A one-dimensional atom A₂BC with contact forces

The real line holds two bosons A of mass 9 and charge −1, one particle B of mass 5 and charge 1 and a fixed centre C of charge 1. H = Σpᵢ²/2mᵢ + Σgᵢⱼδ(xᵢ − xⱼ) over six pairs (ħ = 1), with the charges' products g(AA) = 1, g(AB) = −1, g(AC) = −1 and g(BC) = 1. Is A₂BC stable, and where is the bottom E of its spectrum?

Decimal bounds, including those on the margin of stability, are rounded outwards (lower ones down, upper ones up). Percentages come from the printed bounds.

A pair of reduced mass μ has the cusp exp(−κ|x|), with κ = −μg: κ(AA) = −1 × 9/2 = −9/2, κ(AB) = 1 × 45/14 = 45/14, κ(AC) = 1 × 9 = 9 and κ(BC) = −1 × 5 = −5. So AB is bound at −½ × 45/14 × 1 = −45/28 and AC is bound at −½ × 9 × 1 = −9/2.

Share each particle's kinetic energy equally among its attractive pairs (two for A, two for B), which then have reduced masses μ(AB) = 45/7 and μ(AC) = 18. Dropping the AA and BC repulsion leaves E ≥ −Σμg²/2 = −171/7 ≥ −24.4286.

Barta: E is at least the least Hψ/ψ of any positive ψ. The product ψ of the six cusps cancels every δ, and decays in each gap at the rate a = Σκ of the pairs spanning it. With vᵢ = −∂ᵢ ln ψ/mᵢ, the six orderings up to reflection have
ordering | a | v | Hψ/ψ = −Σ½mv² | probability
AABC | 54/7, 171/7, 13 | −6/7, −13/7, 16/7, 0 | −162/49 − 1521/98 − 640/49 = −3125/98 | 0.0061
AACB | 54/7, 171/7, 10/7 | −6/7, −13/7, 0, 2/7 | −162/49 − 1521/98 − 10/49 = −1865/98 | 0.0552
ABAC | 54/7, 19/7, 13 | −6/7, 1, −8/7, 0 | −162/49 − 5/2 − 288/49 = −1145/98 | 0.0546
ABCA | 54/7, 19/7, 54/7 | −6/7, 1, 0, 6/7 | −162/49 − 5/2 − 162/49 = −893/98 | 0.0920
ACAB | 54/7, 19/7, 10/7 | −6/7, 0, 1/7, 2/7 | −162/49 − 9/98 − 10/49 = −353/98 | 0.4971
BAAC | 10/7, 19/7, 13 | −2/7, −1/7, −8/7, 0 | −10/49 − 9/98 − 288/49 = −605/98 | 0.2950
The least value, in AABC, proves E ≥ −3125/98 ≥ −31.8878. The probabilities go as 1/Πa, and averaging with their unrounded values gives E ≤ −6.3329.

The v need not be a gradient. Squaring ∂ᵢ + mᵢvᵢ proves E ≥ −max Σ½mv² whenever the separation speeds of two neighbours, before and after their exchange, add up to at least −2g: −2 for AA, 2 for AB, 2 for AC and −2 for BC. The centre C keeps v = 0. The optimum rounds to this, with v reversed and negated in mirror images.
ordering | v | Σ½mv²
AABC | 0.01, −0.85, 1.55, 0 | 9.25795
AACB | −0.38, −1.38, 0, 0 | 9.2196
ABAC | −1.04, −0.52, −0.92, 0 | 9.352
ABCA | −0.58, 1, 0, 1.08 | 9.2626
ACAB | −1.05, 0, 0.62, 1.04 | 9.39505
BAAC | −1.43, 0.05, −0.95, 0 | 9.18475
In ACAB, for instance, AC has 1.05 + 0.95 = 2 with CAAB, CA has 0.62 + 1.38 = 2 with AACB and AB has 0.42 + 1.58 = 2 with ACBA. Hence E ≥ −9.39505.

For an upper bound, let the rate in a gap depend freely on the two groups that it separates: a = 8.1 for A–ABC, 3.8 for B–A₂C, 14.6 for C–A₂B, 21.2 for A₂–BC and 6 for AB–AC.
ordering | probability, rounded to sum to 1 | v | Σ½mv² | contacts Σga
AABC | 0.0279 | −0.9, −131/90, 1.32, 0 | 17.53 | 8.1 − 21.2 + 14.6 = 1.5
AACB | 0.1072 | −0.9, −131/90, 0, 0.76 | 14.62 | 8.1 − 21.2 + 3.8 = −9.3
ABAC | 0.0985 | −0.9, 0.42, −43/45, 0 | 8.195 | −8.1 − 6 − 14.6 = −28.7
ABCA | 0.1776 | −0.9, 0.42, 0, 0.9 | 7.731 | −8.1 + 6 − 8.1 = −10.2
ACAB | 0.3787 | −0.9, 0, 11/45, 0.76 | 5.358 | −8.1 − 6 − 3.8 = −17.9
BAAC | 0.2101 | −0.76, −11/45, −43/45, 0 | 5.822 | −3.8 + 6 − 14.6 = −12.4
The unrounded entries give E ≤ −7.4892, and sums of 3, 8 and 24 such functions, with identical particles told apart and then symmetrized, give −7.6261, −7.7862 and −7.8440 (0.81 s).

Against E ≤ −7.8440, relative gaps are 211% for shared kinetic energy, 307% for Barta and 18% for the unrounded v, whose bound is −9.2836 (7 ms). Dropping the AA repulsion lowers that to −12.251. Dropping the BC repulsion lowers that to −11.130. Uncertified, the optimum's multipliers (and the trial state) give probability 0.224 (0.355) to ACAB, 0.137 (0.175) to BAAC and 0.220 (0.172) to ABCA, the trial state's three likeliest orderings, while ⟨δ⟩ is 1.45 (2.23) for AA, 3.40 (2.89) for AB, 6.64 (6.95) for AC and 0.06 (1.72) for BC.

The same bound on the fragments gives thresholds of at least −6.2501 for B + A₂C, −171/28 for AB + AC, at least −5.7647 for A + ABC, at least −3.1767 for C + A₂B and 0 for A₂ + BC. So A₂BC is stable, by at least 1.5939, or about 20% of |E|.